Casimir inequalities for a spin-½ Heisenberg strip with four sites, one pentagon and one hexagon per cell

Each cell n ∈ ℤ has spins aₙ, bₙ, cₙ and dₙ of length ½ (ħ = 1), and

H = Σₙ [aₙ·bₙ + aₙ·dₙ + bₙ·bₙ₊₁ + cₙ·aₙ₊₁ + cₙ·cₙ₊₁ + dₙ·cₙ₊₁].

Bound the ground-state energy per cell, e, in exact rationals by adding angular momenta.

Bounds and percentage ranges are rounded outwards (lower ends down, upper ends up), but a fraction's decimal after ≈ is rounded to the nearest. The gap and percentages come from the printed bounds.

Averaged over n, let x = ⟨aₙ·bₙ⟩, y = ⟨aₙ·dₙ⟩, z = ⟨bₙ·bₙ₊₁⟩, u = ⟨cₙ·aₙ₊₁⟩, v = ⟨cₙ·cₙ₊₁⟩ and w = ⟨dₙ·cₙ₊₁⟩, so that e = x + y + z + u + v + w. A block here is two groups of spins, with one coupling inside each and one between them. The pairs in a group of total length A add up to [A(A + 1) − Σs(s + 1)]/2, and groups of lengths A ≥ B have a scalar product in [−B(A + 1), AB]. A block's lowest level is a linear inequality on the means, and a linear program combines these.

Single bonds give x ≥ −3/4, y ≥ −3/4, z ≥ −3/4, u ≥ −3/4, v ≥ −3/4 and w ≥ −3/4, so e ≥ −3/4 − 3/4 − 3/4 − 3/4 − 3/4 − 3/4 = −9/2 = −4.5.

Blocks of three spins:
- a₁·(b₁ + d₁) ≥ −½×(1 + 1), so x + y ≥ −1 (the last optimum had −3/2).
- a₂·(c₁ + b₂) ≥ −½×(1 + 1), so x + u ≥ −1 (was −3/2).
- a₂·(c₁ + d₂) ≥ −½×(1 + 1), so y + u ≥ −1 (was −3/2).
- b₂·(b₁ + b₃) ≥ −½×(1 + 1), so z ≥ −1/2 (was −3/4).
- c₂·(c₁ + d₁) ≥ −½×(1 + 1), so v + w ≥ −1 (was −3/2).
Then e = (1/2)(x + y) + (1/2)(x + u) + (1/2)(y + u) + z + (v + w) ≥ −1/2 − 1/2 − 1/2 − 1/2 − 1 = −3. An optimal point is x = −1/2, y = −1/2, z = −1/2, u = −1/2, v = −1/2, w = −1/2.

Blocks of up to four spins:
- a₂·(c₁ + b₂ + d₂) ≥ −½×(3/2 + 1), so x + y + u ≥ −5/4 (was −3/2).
- b₂·(b₁ + a₂ + b₃) ≥ −½×(3/2 + 1), so x + 2z ≥ −5/4 (was −3/2).
- d₁·(a₁ + c₂) ≥ −½×(1 + 1), so y + w ≥ −1.
- c₂·(c₁ + d₁ + a₃) ≥ −½×(3/2 + 1), so u + v + w ≥ −5/4 (was −3/2).
- c₂·(c₁ + d₁ + c₃) ≥ −½×(3/2 + 1), so 2v + w ≥ −5/4 (was −3/2).
Then e = (1/2)(x + y + u) + (1/2)(x + 2z) + (1/6)(y + u) + (1/3)(y + w) + (1/3)(u + v + w) + (1/3)(2v + w) ≥ −5/8 − 5/8 − 1/6 − 1/3 − 5/12 − 5/12 = −31/12 ≈ −2.5833. An optimal point is x = −1/4, y = −7/12, z = −1/2, u = −5/12, v = −5/12, w = −5/12.

Blocks of five spins:
- c₂·(c₁ + d₁ + a₃ + c₃) ≥ −½×(2 + 1), so u + 2v + w ≥ −3/2 (was −5/3).
Then e = (1/2)(x + y + u) + (1/2)(x + 2z) + (1/2)(y + w) + (1/2)(u + 2v + w) ≥ −5/8 − 5/8 − 1/2 − 3/4 = −5/2 = −2.5. An optimal point is x = −1/4, y = −3/4, z = −1/2, u = −1/4, v = −1/2, w = −1/4. Such blocks of six gain nothing in x, y, z, u, v and w alone.

All two-group blocks of up to six among nine consecutive spins (ordered a₁, b₁, c₁, d₁, a₂, …), with 32 unknowns, give e ≥ −2.3072 from 26 inequalities, a separate certificate that is not printed.

From above, take products of blocks in which two groups at full length are coupled to their least total spin. The projection theorem gives the moments, and a bond between blocks has their product. Periods of 1 and 2 cells were searched.
- Single spins, repeated every two cells: point a₁, c₁, b₂, d₂ up and b₁, d₁, a₂, c₂ down. Then x = −1/4, y = −1/4, z = −1/4, u = −1/4, v = −1/4 and w = 1/4, so e ≤ −1.
- Pairs, repeated every cell: couple a₁ with b₁ to a singlet, so that ⟨a₁·b₁⟩ = −3/4; likewise d₁ with c₂. Then x = −3/4, y = 0, z = 0, u = 0, v = 0 and w = −3/4, so e ≤ −3/2 = −1.5.
- Up to five spins: nothing lower was found.

Numerically, locally translation-invariant density matrices on 11 spins certify e ≥ −2.092 (0.8 s for the best cluster tried), and a matrix-product state of bond dimension 32 certifies e ≤ −1.982 (2 s). The gap between the rational bounds −2.3072 (from all two-group blocks) and −3/2 is 0.807, about 41% of |e| ≈ 1.982. By the numerical bounds, the rational lower bound's own error is 26 to 41% of that gap.

The matrix-product state has x = −0.449, y = −0.387, z = −0.278, u = −0.177, v = −0.247 and w = −0.445 (uncertified). Its excess over −5/2 is the sum of each inequality's slack times its multiplier:

inequality | slack | multiplier | product
x + y + u ≥ −5/4 | 0.237 | 1/2 | 0.119
x + 2z ≥ −5/4 | 0.245 | 1/2 | 0.123
y + w ≥ −1 | 0.168 | 1/2 | 0.084
u + 2v + w ≥ −3/2 | 0.384 | 1/2 | 0.192

These products, from the rounded means, add up to 0.518.

With coupling J on the w bonds, e = x + y + z + u + v + Jw. Keep to coupled pairs. Other blocks then matter too:
- c₂·(c₁ + c₃) ≥ −½×(1 + 1), so v ≥ −1/2.

J | optimal x, y, z, u, v, w | e ≥
0 to 1 | −1/4, −3/4, −1/2, −1/4, −1/2, −1/4 | −9/4 − (1/4)J
1 to 4 | −3/4, −1/4, −1/4, −1/4, −1/4, −3/4 | −7/4 − (3/4)J